The best order of 4 unequal line charges in a linear harmonic trap

4 classical particles move on the x axis: 2 of kind A (charge q = 1, trap energy 0.5x²), 1 of kind B (charge q = 2, trap energy 0.5x²) and 1 of kind C (charge q = 9, trap energy 0.5x²). A pair at distance r adds −qq′ ln r. Find the order in the ground state, and enclose its energy E₀.

Bounds, including the cost of other orders, are rounded outwards (lower ones down, upper ones up), and the closest rival's energy down and its slack up. Percentages come from the printed bounds.

Clusters first. Write each trap energy as kx²/2. The k total 4, so Lagrange's identity bounds the trap energy below by Σ_pairs kk′r²/8, and each pair can be minimized alone.
pair | number | energy | best r | minimum
AA | 1 | (1/8)r² − ln r | 2 | −0.1931
AB | 2 | (1/8)r² − 2 ln r | 2.828 | −1.0794
AC | 2 | (1/8)r² − 9 ln r | 6 | −11.6258
BC | 1 | (1/8)r² − 18 ln r | 8.485 | −29.4900
So E₀ ≥ −55.10. The sum of a triple's three such pair energies has the minimum (certified as below) AAB −2.005 (×1), AAC −23.098 (×1), BAC −42.185 (×2). Each pair lies in 2 triples, and dividing the total by 2 gives E₀ ≥ −54.74.

In a fixed order each pair energy is convex in x′ − x, so it lies above its tangent at trial positions, a constant force qq′/r. The particles then decouple. With G the net force on one from the others, minimizing kx²/2 − Gx gives E ≥ E_trial − Σ (kx − G)²/(2k) for that whole order. Take BAAC at −3.6, −1.4, −0.2, 5.1. For each later particle, a row gives the distance, the pair energy and the force on that particle.
B₁ | 2.2, −1.5769, 0.9091 | 3.4, −2.4476, 0.5882 | 8.7, −38.9398, 2.069
A₂ | 1.2, −0.1823, 0.8333 | 6.5, −16.8462, 1.3846
A₃ | 5.3, −15.0094, 1.6981
particle | G | kx | slack
B₁ | −3.5663 | −3.6 | 0.00057
A₂ | −1.3088 | −1.4 | 0.0042
A₃ | −0.2766 | −0.2 | 0.0029
C₄ | 5.1517 | 5.1 | 0.0013
The rows' pair energies sum to −42.9643 − 17.0285 − 15.0094, and the trap adds 20.4850. The minimum for BAAC is therefore in [−54.5262, −54.5171].

trial for BAAC | lower | upper | gap/(Σ_pairs qq′)
equal spacing 2.9 from −4.35, matched to the equilibrium | −62 | −50 | 29%
equilibrium rounded to 0.1 | −54.5262 | −54.5171 | 0.022%
equilibrium rounded to 0.01 | −54.52123 | −54.52110 | 0.00032%
equilibrium rounded to 0.001 | −54.52115345 | −54.52115316 | 7.1×10⁻⁷%
Here Σ_pairs qq′ = 41. Measured from the final upper bound, the cluster bounds leave 1.4% and 0.53%.

The closest rival, ABAC, taken at −3.1, −1.9, −0.2, 5.2, has the unbalanced forces 0.004, −0.145, 0.055, 0.086, so it can't go below its energy less its slack, −51.847 − 0.016 = −51.863. Certifying all 6 orders (up to reflection) at their equilibria, in interval arithmetic, took under 0.01 s.
rank | order | spacings | E, at least
1 | BAAC | 2.21, 1.14, 5.35 | −54.52115337
2 | ABAC | 1.18, 1.76, 5.42 | −51.86
3 | AABC | 1.05, 1.27, 5.95 | −50.62
4 | ACAB | 2.39, 3.59, 2.33 | −38.59
5 | AACB | 1.07, 3.05, 4.12 | −36.03
6 | ABCA | 1.08, 4.42, 2.35 | −35.34
The first equilibrium's energy is at most −54.52115336. So −54.52115337 ≤ E₀ ≤ −54.52115336, and the ground state is BAAC. Any inequivalent order costs at least 2.6 more, about 6.3% of Σ_pairs qq′.